Two-sided bounds on the four lowest S levels of charges −2/3, −1, +2 with masses 3, 1, ∞

Particles 1, 2 and 3 have charges −2/3, −1, +2 and masses 3, 1, ∞, and move in continuous space. With ħ = 1,
H = p₁²/6 + p₂²/2 − 4/(3r₁) − 2/r₂ + 2/(3r₁₂),
where r₁ and r₂ are measured from particle 3.
The S sector has L = 0 and even parity. Its continuum starts at E∞ = −8/3, the 1s energy of the pair (1, 3). Enclose its lowest levels E₁ ≤ E₂ ≤ E₃ ≤ E₄, relative to the binding energies Bₖ = E∞ − Eₖ.

Bounds and the final ranges are rounded outwards (lower ends down, upper ends up). Gaps, shortfalls and percentages in the text come from the printed numbers, unless stated otherwise.

Dropping the repulsion. Removing the positive term 2/(3r₁₂) lowers every level and leaves the hydrogenic energies −8/(3n₁²) − 2/n₂², of which those with both particles above 1s lie in the continuum. So E₁ ≥ −4.66667 (1s1s), E₂ ≥ −3.16667 (1s2s), E₃ ≥ −2.88889 (1s3s), E₄ ≥ −2.79167 (1s4s) and E₅ ≥ −2.74667 (1s5s). Particle 1's orbital is named first. The radial functions begin 1s ∝ exp(−4r₁), 1s ∝ exp(−2r₂), 2s ∝ (1 − r₂) exp(−r₂), 3s ∝ (1 − (4/3)r₂ + (8/27)r₂²) exp(−(2/3)r₂) and 4s ∝ (1 − 1.5r₂ + 0.5r₂² − (1/24)r₂³) exp(−0.5r₂).

Bazley's projection. Part of the repulsion can be put back: summed over the lowest j of these states, Cauchy–Schwarz gives 1/r₁₂ ≥ Σ |m⟩(D⁻¹)ₘₙ⟨n| with Dₘₙ = ⟨m|r₁₂|n⟩. For 1s1s, 1s2s, 1s3s and 1s4s,
D ≈ [0.856, −0.259, −0.112, −0.0673; −0.259, 3.03, −0.918, −0.389; −0.112, −0.918, 6.76, −1.90; −0.0673, −0.389, −1.90, 12.0],
(2/3)D⁻¹ ≈ [0.807, 0.0787, 0.0273, 0.0114; 0.0787, 0.240, 0.0379, 0.0142; 0.0273, 0.0379, 0.109, 0.0187; 0.0114, 0.0142, 0.0187, 0.0590],
whose diagonal keeps 74%, 79%, 78% and 74% of their mean repulsions 1.09, 0.305, 0.140 and 0.0798. Adding such a matrix, unrounded, to the j energies and diagonalizing gives the bounds below, for some of the j tried. States left out keep their energies, and are named in brackets where they set a bound.
j | up to | E₁ ≥ | E₂ ≥ | E₃ ≥ | E₄ ≥ | E₅ ≥
1 | 1s1s | −3.88829 | −3.16667 (1s2s) | −2.88889 (1s3s) | −2.79167 (1s4s) | −2.74667 (1s5s)
2 | 1s2s | −3.87258 | −2.93569 | −2.88889 (1s3s) | −2.79167 (1s4s) | −2.74667 (1s5s)
3 | 1s3s | −3.86874 | −2.93219 | −2.79167 (1s4s) | −2.77660 | −2.74667 (1s5s)
4 | 1s4s | −3.86720 | −2.93098 | −2.77884 | −2.74667 (1s5s) | −2.72223 (1s6s)
5 | 1s5s | −3.86642 | −2.93042 | −2.77860 | −2.72784 | −2.72223 (1s6s)
6 | 1s6s | −3.86598 | −2.93011 | −2.77845 | −2.72783 | −2.70749 (1s7s)
7 | 1s7s | −3.86570 | −2.92993 | −2.77836 | −2.72781 | −2.70508
16 | 1s16s | −3.86503 | −2.92949 | −2.77813 | −2.72771 | −2.70506

Temple and Lehmann. Take the bound on E₅, rounded down, as ρ = −2.7051. No level lies between E₄ and ρ, so (H − E₄)(H + 2.7051) ≥ 0. Any ψ with ⟨H⟩ < −2.7051 and variance σ² then gives E₄ ≥ ⟨H⟩ − σ²/(−2.7051 − ⟨H⟩). Temple's bound uses the fourth Rayleigh–Ritz function, and Lehmann's the function that maximizes the right-hand side, among
ψ = P(Ω) exp(−4r₁ − 0.26r₂) + P(Ω − 1) exp(−0.38r₁ − 2r₂) + P(Ω − 2) exp(−4.6r₁ − 4.6r₂),
where each P(n) is any polynomial of degree n in r₁, r₂, r₁₂ (absent for n < 0). For φ = exp(−4r₁ − 0.26r₂), with θᵢ the angle at particle i,
Hφ/φ ≈ −2.7005 − 1.74/r₂ + 2/(3r₁₂),
[H, r₁₂]φ/φ ≈ −4/(3r₁₂) + (4/3) cos θ₁ + 0.26 cos θ₂,
so a factor 1 + 0.5r₁₂ cancels φ's pole at r₁₂ = 0. The table gives the Ritz upper bound, that function's variance, the two lower bounds, and the gap from Lehmann to Ritz.
Ω | terms | Ritz | σ² | Temple | Lehmann | gap/B₄ | seconds
1 | 5 | −0.183 | 2.83 | – | – | – | 0.01
2 | 15 | −2.279 | 0.281 | – | – | – | 0.02
3 | 34 | −2.718286 | 0.009515 | −3.44 | −2.732 | 0.24 | 0.06
4 | 65 | −2.722790 | 0.00683 | −3.11 | −2.7277 | 0.085 | 0.2
5 | 111 | −2.723983 | 0.00176 | −2.818 | −2.7263 | 0.040 | 0.5
6 | 175 | −2.724155 | 2.52e-4 | −2.738 | −2.72468 | 0.0091 | 1
7 | 260 | −2.724172 | 3.39e-5 | −2.7260 | −2.724270 | 0.0017 | 4
Up to Ω = 2 the Ritz value exceeds −2.7051, so no lower bound is given. Interval arithmetic certifies −2.724270 ≤ E₄ ≤ −2.724172, and the upper bound gives the scale B₄ ≈ 0.05751.

A certificate of 11 terms:
ψ = (1 − 1.17r₂ + 0.0418r₁₂ + 0.276r₂² − 0.00509r₁₂² − 0.0479r₂²r₁₂ + 0.0475r₂r₁₂² − 0.0156r₁₂³) exp(−4r₁ − 0.26r₂) + (0.00511) exp(−0.38r₁ − 2r₂) + (0.139 + 0.631r₁₂) exp(−4.6r₁ − 4.6r₂)
has ⟨H⟩ ≈ −2.72087 and σ² ≈ 1.90e-4. Subtracting 1.90e-4/0.01577 gives E₄ ≥ −2.7330, which is 0.15 B₄ short of the upper bound. Refitting without each term in turn, with unrounded coefficients, multiplies the shortfall by 2.3, 2.6, 1.1, 3.3, 1.0, 3.6, 2.2, 1.6, 1.0, 1.1, 1.4. With so few terms the bound is still weaker than Bazley's −2.72771.

Lehmann's bound on E₄ at Ω = 5, with other proved values of ρ, each rounded down, and its shortfall from the upper bound −2.724172:
level that ρ bounds, and how | ρ | E₄ ≥ | shortfall/B₄
E₅, Bazley, j = 4 | −2.72223 | −2.753 | 0.50
E₅, as above | −2.7051 | −2.7263 | 0.037

Level 3. The lower bound on E₄, rounded down, now serves as ρ = −2.7243, with
ψ = P(Ω) exp(−4r₁ − 0.34r₂) + P(Ω − 1) exp(−0.51r₁ − 2r₂) + P(Ω − 2) exp(−4.6r₁ − 4.6r₂). Its first term has Hφ/φ ≈ −2.7245 − 1.66/r₂ + 2/(3r₁₂).
Ω | terms | Ritz | σ² | Temple | Lehmann | gap/B₃ | seconds
1 | 5 | −2.25 | 0.118 | – | – | – | 0.02
2 | 15 | −2.758 | 0.0128 | −3.14 | −2.793 | 0.34 | 0.04
3 | 34 | −2.7677 | 0.0112 | −3.03 | −2.7741 | 0.062 | 0.08
4 | 65 | −2.7698 | 0.00272 | −2.830 | −2.7709 | 0.011 | 0.2
5 | 111 | −2.77007 | 4.81e-4 | −2.781 | −2.77040 | 0.0032 | 0.6
6 | 175 | −2.77009 | 7.43e-5 | −2.7718 | −2.77024 | 0.0015 | 2
7 | 260 | −2.770100 | 1.235e-5 | −2.77037 | −2.770136 | 3.5e-4 | 4
Up to Ω = 1 the Ritz value exceeds −2.7243, so no lower bound is given. So −2.770136 ≤ E₃ ≤ −2.770100, and the upper bound gives the scale B₃ ≈ 0.1034.

A certificate of 10 terms:
ψ = (1 − 1.8r₂ + 0.81r₂² − 0.084r₂³ − 0.000078r₁₂³) exp(−4r₁ − 0.34r₂) + (−0.051 + 0.023r₁ − 0.0023r₁²) exp(−0.51r₁ − 2r₂) + (−0.78 − 2.1r₂) exp(−4.6r₁ − 4.6r₂)
has ⟨H⟩ ≈ −2.74293 and σ² ≈ 5.82e-4. Subtracting 5.82e-4/0.01863 gives E₃ ≥ −2.7742, which is 0.040 B₃ short of the upper bound. Refitted without each term in turn, the shortfall grows by factors of 1.3, 1.6, 2.9, 6.1, 1.0, 1.0, 1.0, 1.0, 1.4, 1.3.

Uncertified moments of three trial functions for E₃, where a cusp is the mean logarithmic slope of ψ at contact:
function | Ritz, Ω = 2 | Lehmann, Ω = 2 | Ritz, Ω = 7
⟨r₁⟩ | 0.3775 | 0.3752 | 0.3760
⟨r₂⟩ | 13.18 | 12.79 | 9.668
⟨r₁₂⟩ | 13.18 | 12.80 | 9.680
⟨1/r₁₂⟩ | 0.09643 | 0.08809 | 0.1469
cusp in r₁ (Kato's value: −4) | −3.997 | −3.999 | −4.000
cusp in r₂ (Kato's value: −2) | −2.659 | −1.979 | −2.011
cusp in r₁₂ (Kato's value: 0.5) | 0.0290 | 0.0853 | 0.498

Level 2. The lower bound on E₃, rounded down, now serves as ρ = −2.771, with
ψ = P(Ω) exp(−4r₁ − 1.1r₂) + P(Ω − 1) exp(−1.7r₁ − 2r₂) + P(Ω − 2) exp(−4.6r₁ − 4.6r₂). Its first term has Hφ/φ ≈ −3.2717 − 0.9/r₂ + 2/(3r₁₂).
Ω | terms | Ritz | σ² | Temple | Lehmann | gap/B₂ | seconds
1 | 5 | −2.783 | 0.289 | −27 | −4.0 | 5.1 | 0.01
2 | 15 | −2.893 | 0.0689 | −3.46 | −2.971 | 0.33 | 0.02
3 | 34 | −2.9036 | 0.0179 | −3.04 | −2.9116 | 0.034 | 0.05
4 | 65 | −2.90487 | 0.00145 | −2.916 | −2.90568 | 0.0034 | 0.2
5 | 111 | −2.90496 | 1.73e-4 | −2.9063 | −2.90508 | 5.0e-4 | 0.5
6 | 175 | −2.904968 | 1.42e-5 | −2.90508 | −2.904992 | 1.0e-4 | 2
7 | 260 | −2.9049687 | 2.18e-6 | −2.904985 | −2.9049753 | 2.8e-5 | 4
At Ω = 2, by the unrounded values, Lehmann gives up about 0.0046 in ⟨H⟩ to cut σ² from 0.0689 to 0.00960. So −2.9049753 ≤ E₂ ≤ −2.9049687, and the upper bound gives the scale B₂ ≈ 0.2383.

A certificate of 9 terms:
ψ = (1 − 0.81r₂ − 0.07r₁ + 0.35r₁₂ − 0.14r₁₂² − 0.24r₂²r₁₂ + 0.14r₂r₁₂²) exp(−4r₁ − 1.1r₂) + (0.08) exp(−1.7r₁ − 2r₂) + (0.23r₁₂) exp(−4.6r₁ − 4.6r₂)
has ⟨H⟩ ≈ −2.9005 and σ² ≈ 0.00324. Subtracting 0.00324/0.1295 gives E₂ ≥ −2.926, which is 0.088 B₂ short of the upper bound. Refitted without each term in turn, the shortfall grows by factors of 9.4, 7.5, 1.3, 5.3, 2.2, 26, 6.5, 1.7, 1.9.

What mattered for E₂. With the space at Ω = 5 restricted in one way at a time, the unrounded bounds lie this far from the unrounded Ritz value at Ω = 7, in units of B₂:
restriction | terms | Ritz above | Lehmann below
full space | 111 | 2.8e-5 | 4.5e-4
without exp(−1.7r₁ − 2r₂) | 76 | 3.2e-5 | 6.7e-4
without exp(−4.6r₁ − 4.6r₂) | 91 | 1.2e-4 | 0.0047
no r₁₂ in P | 46 | 0.0047 | 0.18
even powers of r₁₂ in P | 69 | 7.9e-4 | 0.15
P linear in r₁₂ | 77 | 7.5e-5 | 0.018
P quadratic in r₁₂ | 96 | 2.9e-5 | 0.0010
exact cusps for each exponential | 68 | 1.1e-4 | 0.0021

Level 1. The lower bound on E₂, rounded down, now serves as ρ = −2.905, with
ψ = P(Ω) exp(−4r₁ − 2.7r₂) + P(Ω − 1) exp(−4.7r₁ − 2r₂) + P(Ω − 1) exp(−6.8r₁ − 6.8r₂). Its first term has Hφ/φ ≈ −6.3117 + 0.7/r₂ + 2/(3r₁₂).
Ω | terms | Ritz | σ² | Temple | Lehmann | gap/B₁ | seconds
0 | 1 | −3.088 | 6.30 | −38 | −38 | 34 | 0.01
1 | 6 | −3.665 | 0.843 | −4.8 | −3.87 | 0.20 | 0.01
2 | 18 | −3.6967 | 0.0685 | −3.784 | −3.7043 | 0.0074 | 0.03
3 | 40 | −3.69837 | 0.00292 | −3.7021 | −3.69887 | 4.8e-4 | 0.08
4 | 75 | −3.698424 | 1.92e-4 | −3.69867 | −3.698484 | 5.8e-5 | 0.3
5 | 126 | −3.6984268 | 1.38e-5 | −3.698445 | −3.6984351 | 8.0e-6 | 0.7
6 | 196 | −3.69842696 | 2.29e-6 | −3.6984299 | −3.6984285 | 1.5e-6 | 2
7 | 288 | −3.69842696 | 6.76e-7 | −3.69842782 | −3.69842743 | 4.6e-7 | 4
At Ω = 1, by the unrounded values, Lehmann gives up about 0.032 in ⟨H⟩ to cut σ² from 0.843 to 0.170. So −3.69842743 ≤ E₁ ≤ −3.69842696, and the upper bound gives the scale B₁ ≈ 1.032.

A certificate of 8 terms:
ψ = (1 − 0.23r₁₂² + 0.21r₁³ + 0.3r₁r₂r₁₂) exp(−4r₁ − 2.7r₂) + (0.83r₂ + 0.4r₁₂ + 0.45r₁² + 0.68r₁r₁₂) exp(−4.7r₁ − 2r₂)
has ⟨H⟩ ≈ −3.69546 and σ² ≈ 0.00765. Subtracting 0.00765/0.79046 gives E₁ ≥ −3.7052, which is 0.0066 B₁ short of the upper bound. Refitted without each term in turn, the shortfall grows by factors of 390, 4.2, 1.3, 1.8, 120, 22, 2.2, 10.

Where the slack in E₁ is. By quadrature, each range of the larger distance holds these shares of the Ritz function's probability and variance:
max(r₁, r₂) | probability at Ω = 5 | σ² at Ω = 1 | σ² at Ω = 5
below 0.1 | < 0.1% | 17.5% | 6.6%
0.1 to 0.4 | 7.3% | 51.8% | 26.4%
0.4 to 1 | 50.3% | 14.3% | 49.9%
1 to 3 | 41.7% | 16.2% | 15.8%
above 3 | 0.7% | 0.2% | 1.3%

Bazley's slack. At j = 16, with an eigenvector of about 0.996 1s1s − 0.086 1s2s − 0.025 1s3s − 0.012 1s4s + …, the bound E₁ ≥ −3.86503 falls short of the best upper bound by 0.16 B₁. By the unrounded bounds, adding the single state 2s2s recovers 0.037% of the shortfall, 2p2p 0.79%, 2s3s 0.0043%, 2p3p 0.093%, 3s2s 0.0051% and 3p2p 0.11%. These gains needn't add, and these states together recover 1.4%.

What follows. Far out, particle 2 feels −4/(3r), so B = 8/(9ν²) defines an effective quantum number ν. The last 3 columns show how far each lower bound falls short of the best upper one, divided by that level's scale.
k | Bₖ | ν | no repulsion | Bazley | Lehmann
1 | 1.03176029 to 1.03176077 | 0.928 to 0.929 | 0.94 | 0.16 | 4.6e-7
2 | 0.2383020 to 0.2383087 | 1.931 to 1.932 | 1.1 | 0.10 | 2.8e-5
3 | 0.103433 to 0.103470 | 2.931 to 2.932 | 1.1 | 0.078 | 3.5e-4
4 | 0.057505 to 0.057604 | 3.928 to 3.932 | 1.2 | 0.062 | 0.0017